Magnetization steps of spins 1 on a ring of 6 with a dangling site on each vertex

All 12 sites have spin s = 1. H = Σ J Sᵢ·Sⱼ over 12 bonds:
J = 1 on 1–2, 1–6, 1–7, 2–3, 2–8, 3–4, 3–9, 4–5, 4–10, 5–6, 5–11, 6–12
Bound the lowest energy E(S) of each total spin. With M the total Sᶻ, which M are provably the ground state's in H − hM?

Bounds on E(S) are rounded outwards (lower ones down, upper ones up), and the largest ε is rounded up. Gaps, steps and percentages come from the printed numbers.

The polarized state has E(12) = 12×1 = 12. A magnon Σ uᵢS⁻ᵢ lowers this by ε if εuᵢ = Σⱼ J sⱼ(uᵢ − uⱼ). Here Σⱼ J sⱼ is 3 on {1…6} and 1 on {7…12}, which leads to ε(ε − 2)(ε² − 3ε + 1)²(ε² − 5ε + 3)²(ε² − 6ε + 4) = 0. The largest ε is the top root of ε² − 6ε + 4, just under 5.2361. With each spin split into 2s spins 1/2, magnons are bosons whose hard cores and SᶻSᶻ repulsion (J > 0) only raise the energy, so E(12 − k) ≥ 12 − 5.2361k, and ε is the saturation field.

For S = 10, split H − 6M into solvable pieces and their symmetry images, whose minima add up to a lower bound. S(A) sums the spins on the sites A, and a ⊗ b → c gives the sizes of two spins and of their sum. M′ is a piece's own M:
  0.5 S₁·S(2,7) − 1.5M′ is least at 1 ⊗ 2 → 2: 0.5×(−1) − 1.5×2 = −3.5 [12 images]
Bonds in several pieces get their full J: 2×0.5 = 1 on 1–2, 1–7 (and bonds equivalent by symmetry). The pieces' fields total 4×1.5 = 6 on 1…6; 2×1.5 = 3 on 7…12. The field missing on single spins costs at most 6×3×1 = 18. The sum is −12×3.5 − 18 = −60, so at M = S, E(S) ≥ −60 + 6S.

A moment bound minimizes ⟨H⟩ requiring only ⟨O†O⟩ ≥ 0 for spin polynomials O of a given degree (at degree 3, scalars and vectors on connected sites), and that S² acts as S(S+1) in the moments used. From degree 2 it also uses two facts about a sector's lowest state: ⟨[H, Sᵢ·Sⱼ×Sₖ]⟩ = 0, and ⟨[O, [H, O]]⟩ ≥ 0 for O = Σ c Sᵢ·Sⱼ. At S = 10 the sizes are 10 (<0.1 s), 232 (0.2 s) and 457 (0.4 s) moments. Certified bounds on E(S), with the pieces retuned for each S:
S | multiplets | magnons ≥ | pieces ≥ | degree 1 ≥ | degree 2 ≥ | degree 3 ≥ | trial ≤
11 | 11 | 6.763 | 6.000 | −6.950 | 6.544 | 6.763 | 6.764
10 | 66 | 1.527 | 0.000 | −10.593 | 1.739 | 1.965 | 2.010
9 | 274 | −3.709 | −6.000 | −13.667 | −2.425 | −2.180 | −2.094
8 | 869 | −8.945 | −10.000 | −16.210 | −5.954 | −5.698 | −5.587
7 | 2211 | −14.181 | −13.000 | −18.275 | −8.858 | −8.593 | −8.451
6 | 4642 | −19.417 | −15.000 | −19.921 | −11.151 | −10.870 | −10.699
5 | 8162 | −24.653 | −15.500 | −21.214 | −12.848 | −12.569 | −12.378
4 | 12,078 | −29.889 | −16.000 | −22.210 | −14.060 | −13.819 | −13.639
3 | 14,938 | −35.125 | −16.500 | −22.957 | −14.904 | −14.712 | −14.557
2 | 15,026 | −40.361 | −17.000 | −23.490 | −15.457 | −15.313 | −15.191
1 | 11,298 | −45.598 | −17.500 | −23.833 | −15.781 | −15.678 | −15.602
0 | 4213 | −50.834 | −18.000 | −24.001 | −15.928 | −15.844 | −15.813

Relative to the spectrum's width, about 12 + 15.813 = 27.813, the worst gaps to the trial energies are 126% for magnons (at S = 0), 16% for pieces (at S = 7), 49% for degree 1 (at S = 11), 1.7% for degree 2 (at S = 5) and 0.69% for degree 3 (at S = 5).

M = S is lowest wherever its trial energy − hS is below the lower bound − hS′ of every other spin S′. That proves these steps below saturation:
  M = 0 between h = 0 and −15.678 + 15.813 = 0.135
  M = 1 between h = −15.602 + 15.844 = 0.242 and −15.313 + 15.602 = 0.289
  M = 5 between h = −12.378 + 13.819 = 1.441 and −10.87 + 12.378 = 1.508
  M = 6 between h = −10.699 + 12.569 = 1.87 and −8.593 + 10.699 = 2.106
  M = 7 between h = −8.451 + 10.87 = 2.419 and −5.698 + 8.451 = 2.753
  M = 8 between h = −5.587 + 8.593 = 3.006 and −2.18 + 5.587 = 3.407
  M = 9 between h = −2.094 + 5.698 = 3.604 and 1.965 + 2.094 = 4.059
  M = 10 between h = 2.01 + 2.18 = 4.19 and 6.763 − 2.01 = 4.753
  M = 11 between h = 6.764 − 1.965 = 4.799 and 12 − 6.764 = 5.236
The widest of these, at 5/6 of the full M, spans 11% of the saturation field. The table leaves M = 2, 3 and 4 undecided. The graph is bipartite, so Lieb–Mattis gives S = 0 at h = 0 without any numerics.